Seven quantum particles joined as a network of 12 bonds: bounds from springs

Seven distinguishable particles of mass 1 move in the three-dimensional continuum at zero total momentum. They are bonded along 12, 13, 14, 23, 24, 27, 34, 37, 45, 46, 57, 67, and H = Σpᵢ²/2mᵢ + Σ_bonds v(r), with ħ = 1. Bound the ground-state energy E for v = −1/r and v = r.

Bounds are rounded outwards (lower ones down, upper ones up), and the constants in their formulas in the safe direction. Percentages come from the printed numbers.

If the kinetic energy is at least Σap², with each p conjugate to its bond, then E is at least the sum of the lowest levels e(a) of ap² + v. The naive split divides each particle's 1/2m equally among its bonds. Any springs kr²/2 on the bonds give a split that wastes nothing: if their ground state has ⟨r²⟩ = (3/2)D on a bond, then a = kD²/2 and p = Σₗ⟨rₗ·r⟩pₗ/⟨r²⟩ (optimized Hall–Post). In the tables D, a and e are rounded down in turn, and sums count each bond of a row. For k = 1 the normal modes' z = ω² solve (z − 2)(z − 5)²(z³ − 12z² + 42z − 42) = 0, and are 1.74, 2, 3.66, 5, 5, 6.60, so Σω = ΣD ≈ 11.69.
bonds | naive a | D | a
12, 13 | 1/6 + 1/8 = 7/24 | 0.959104 | 0.459940
14 | 1/6 + 1/10 = 4/15 | 0.941347 | 0.443067
23 | 1/8 + 1/8 = 1/4 | 0.894427 | 0.399999
24, 34 | 1/8 + 1/10 = 9/40 | 0.880697 | 0.387813
27, 37 | 1/8 + 1/8 = 1/4 | 0.941347 | 0.443067
45, 46 | 1/10 + 1/4 = 7/20 | 1.063422 | 0.565433
57, 67 | 1/4 + 1/8 = 3/8 | 1.081179 | 0.584474

For v = −1/r, scaling gives e(a) = −0.25/a. The best springs obey k ∝ 1/D^(3/2), solved by iteration (0.06 s) and rounded.
bond | naive e | e at k = 1 | tuned k | D | a | e
12 (×2) | −0.8572 | −0.5436 | 0.86 | 1.0216 | 0.4487 | −0.5572
14 | −0.9375 | −0.5643 | 0.87 | 1.0158 | 0.4488 | −0.5571
23 | −1.0000 | −0.6251 | 1 | 0.9254 | 0.4281 | −0.5840
24 (×2) | −1.1112 | −0.6447 | 0.99 | 0.9331 | 0.4309 | −0.5802
27 (×2) | −1.0000 | −0.5643 | 0.82 | 1.0569 | 0.4579 | −0.5460
45 (×2) | −0.7143 | −0.4422 | 0.53 | 1.4077 | 0.5251 | −0.4761
57 (×2) | −0.6667 | −0.4278 | 0.51 | 1.4527 | 0.5381 | −0.4646
Summing over bonds gives E ≥ −10.6363 (naive), −6.4346 (k = 1) and −6.3893 (tuned k). Parabolas α + 0.14 kr²/2 that touch v lie above it, so envelope theory gives Σα + (3/2)Σω ≤ −8.5195 + 15.1826 × √0.14, and E ≤ −2.8386. A Gaussian with variances sD has ⟨H⟩ ≤ 3.7957/s − 9.0727/√s, so E ≤ −5.4215 at s = 0.7. Write it as exp(−ρ²/4s). Any function of this hyperradius ρ sees at most −0.84349∇² − 36.861/ρ in 18 dimensions, the operator that reproduces those terms, so E ≤ −5.5738.
Thus −6.3893 ≤ E ≤ −5.5738. Relative to the best upper bound, the three splits fall short by 91%, 15% and 15%, and the envelope misses by 49%. Tuning the springs closes 5% of the gap left at k = 1.

For v = r, scaling gives e(a) ≥ 2.3381 a^(1/3). The best springs obey k ∝ 1/√D, solved by iteration (0.06 s) and rounded.
bond | naive e | e at k = 1 | tuned k | D | a | e
12 (×2) | 1.550 | 1.80480 | 0.96 | 0.975808 | 0.457056 | 1.80102
14 | 1.504 | 1.78245 | 0.96 | 0.960089 | 0.442450 | 1.78163
23 | 1.472 | 1.72272 | 0.99 | 0.903507 | 0.404080 | 1.72856
24 (×2) | 1.422 | 1.70505 | 1 | 0.892493 | 0.398271 | 1.72024
27 (×2) | 1.472 | 1.78245 | 0.96 | 0.964119 | 0.446172 | 1.78661
45 (×2) | 1.647 | 1.93340 | 0.89 | 1.120666 | 0.558872 | 1.92590
57 (×2) | 1.686 | 1.95487 | 0.88 | 1.143723 | 0.575565 | 1.94488
Summing over bonds gives E ≥ 18.530 (naive), 21.86631 (k = 1) and 21.86749 (tuned k). Parabolas α + 0.825 kr²/2 that touch v lie above it, so envelope theory gives Σα + (3/2)Σω ≤ 7.721 + 17.001 × √0.825, and E ≤ 23.163. A Gaussian with variances sD has ⟨H⟩ ≤ 4.2501/s + 19.174 √s, so E ≤ 21.931 at s = 0.581. Functions of its hyperradius see at most −0.94447∇² + 4.5826 ρ in 18 dimensions, so E ≤ 21.917.
Thus 21.86749 ≤ E ≤ 21.917. Relative to the best upper bound, the three splits fall short by 15%, 0.23% and 0.23%, and the envelope misses by 5.7%. Tuning the springs closes 2% of the gap left at k = 1.